A parabolic quantum dot with Dresselhaus coupling in a magnetic field

An electron in the continuum plane has H = ½π² + 1.125r² + 1.25(σ_xπ_x − σ_yπ_y), with π = p + 2(−y, x) for a field B = 4, Pauli matrices σ and ħ = m = e = 1. Enclose E, the second level with J = L_z − σ_z/2 = −5/2.

Bounds, including intermediate ones, are rounded outwards (lower ones down, upper ones up). Relative gaps and percentages come from the printed numbers.

The Fock–Darwin frequencies are Ω = √(2.25 + 4) = 2.5 and Ω ± B/2 = 4.5 and 0.5. With n₊ and n₋ circular quanta, L_z = n₊ − n₋ and the energy is 2.5 + 4.5n₊ + ½n₋. The coupling raises n₊ while turning ↓ to ↑, with the squared element (1.25·4.5)²(n₊ + 1)/2.5 = (405/32)(n₊ + 1), and raises n₋ while turning ↑ to ↓, with (5/32)(n₋ + 1). The sector is a chain with energies aᵢ and bonds bᵢ from i to i + 1:
i | n₊, n₋, spin | aᵢ | bᵢ²
0 | 0, 2, ↑ | 3.5 | 0.46875
1 | 0, 3, ↓ | 4 | 405/32
2 | 1, 3, ↑ | 8.5 | 0.625
3 | 1, 4, ↓ | 9 | 25.3125
4 | 2, 4, ↑ | 13.5 | 0.78125
5 | 2, 5, ↓ | 14 | 37.96875
6 | 3, 5, ↑ | 18.5 | 0.9375
7 | 3, 6, ↓ | 19 | 50.625

Cutting the chain gives upper bounds. For lower bounds, Cauchy–Schwarz trades each bond b of the tail for shifts −w and −b²/w of its two sites. If the tail then stays above ε, there are at most as many levels below ε as negative pivots dᵢ = aᵢ − ε − bᵢ²/dᵢ₊₁.

Keep 3 sites, with w alternating between 0.24 and 2.7 from b₂ on. Site 3 becomes 9 − 2.7 − 0.625/0.24 ≥ 3.695, and site 4 becomes 13.5 − 0.24 − 25.3125/2.7 ≥ 3.885. Every two sites these rise by 4.3 and 0.31. At ε = 3.690:
  d₂ = 4.81 − 0.24 ≈ 4.57
  d₁ = 0.31 − (405/32)/4.57 ≈ −2.45942
  d₀ = −0.19 + 0.46875/2.45942 ≈ 0.00059
With one negative pivot, E ≥ 3.690. The plain cut at ε = 3.701 has
  d₂ = 4.799
  d₁ = 0.299 − (405/32)/4.799 ≈ −2.3383
  d₀ = −0.201 + 0.46875/2.3383 ≈ −0.00053
With two negative pivots, E ≤ 3.701.

Keep 6 sites, with w alternating between 2.6 and 0.074 from b₅ on. Site 6 becomes 18.5 − 0.074 − 37.96875/2.6 ≥ 3.822634, and site 7 becomes 19 − 2.6 − 0.9375/0.074 ≥ 3.731081. Every two sites these rise by 0.13 and 2.9. At ε = 3.690889:
  d₅ = 10.309111 − 2.6 ≈ 7.709111
  d₄ = 9.809111 − 0.78125/7.709111 ≈ 9.70776987
  d₃ = 5.309111 − 25.3125/9.70776987 ≈ 2.70166353
  d₂ = 4.809111 − 0.625/2.70166353 ≈ 4.577772052
  d₁ = 0.309111 − (405/32)/4.577772052 ≈ −2.45560726
  d₀ = −0.190889 + 0.46875/2.45560726 ≈ 0.00000065
With one negative pivot, E ≥ 3.690889. The plain cut at ε = 3.690914 has
  d₅ = 10.309086
  d₄ = 9.809086 − 0.78125/10.309086 ≈ 9.7333033
  d₃ = 5.309086 − 25.3125/9.7333033 ≈ 2.7084787
  d₂ = 4.809086 − 0.625/2.7084787 ≈ 4.57832915
  d₁ = 0.309086 − (405/32)/4.57832915 ≈ −2.45529585
  d₀ = −0.190914 + 0.46875/2.45529585 ≈ −0.00000014
With two negative pivots, E ≤ 3.690914.

In exact arithmetic, with gaps relative to the oscillator energy 2.5:
sites | first w | lower | upper | relative gap | seconds
2 | 2.8 | 3.68 | 4.48 | 0.32 | 0.04
3 | 0.24 | 3.690 | 3.701 | 0.0044 | 0.04
4 | 2.7 | 3.6905 | 3.6957 | 0.0021 | 0.04
5 | 0.11 | 3.69088 | 3.69099 | 4.4e-5 | 0.04
6 | 2.6 | 3.690889 | 3.690914 | 1.0e-5 | 0.04
8 | 2.6 | 3.690889862 | 3.690889891 | 1.2e-8 | 0.05

The eigenstate's weights on sites 0 to 5 are about 0.8851, 0.0688, 0.0415, 0.0036, 9.6e-4 and 1.2e-5 (uncertified). They give ⟨σ_z⟩ ≈ 0.855. Second-order perturbation theory from site 1 gives 4 + 0.46875/0.5 − (405/32)/4.5 ≈ 2.125, which is below the best lower bound by 63% of 2.5.

The lowest level at six values of J:
J | without the coupling | lower | upper
3/2 | 7 | 3.72989 | 3.72990
1/2 | 2.5 | 0.53296 | 0.53297
−1/2 | 2.5 | 0.94835 | 0.94836
−3/2 | 3 | 1.37115 | 1.37116
−5/2 | 3.5 | 1.79967 | 1.79968
−7/2 | 4 | 2.23278 | 2.23279
Of these, J = 1/2 is the lowest.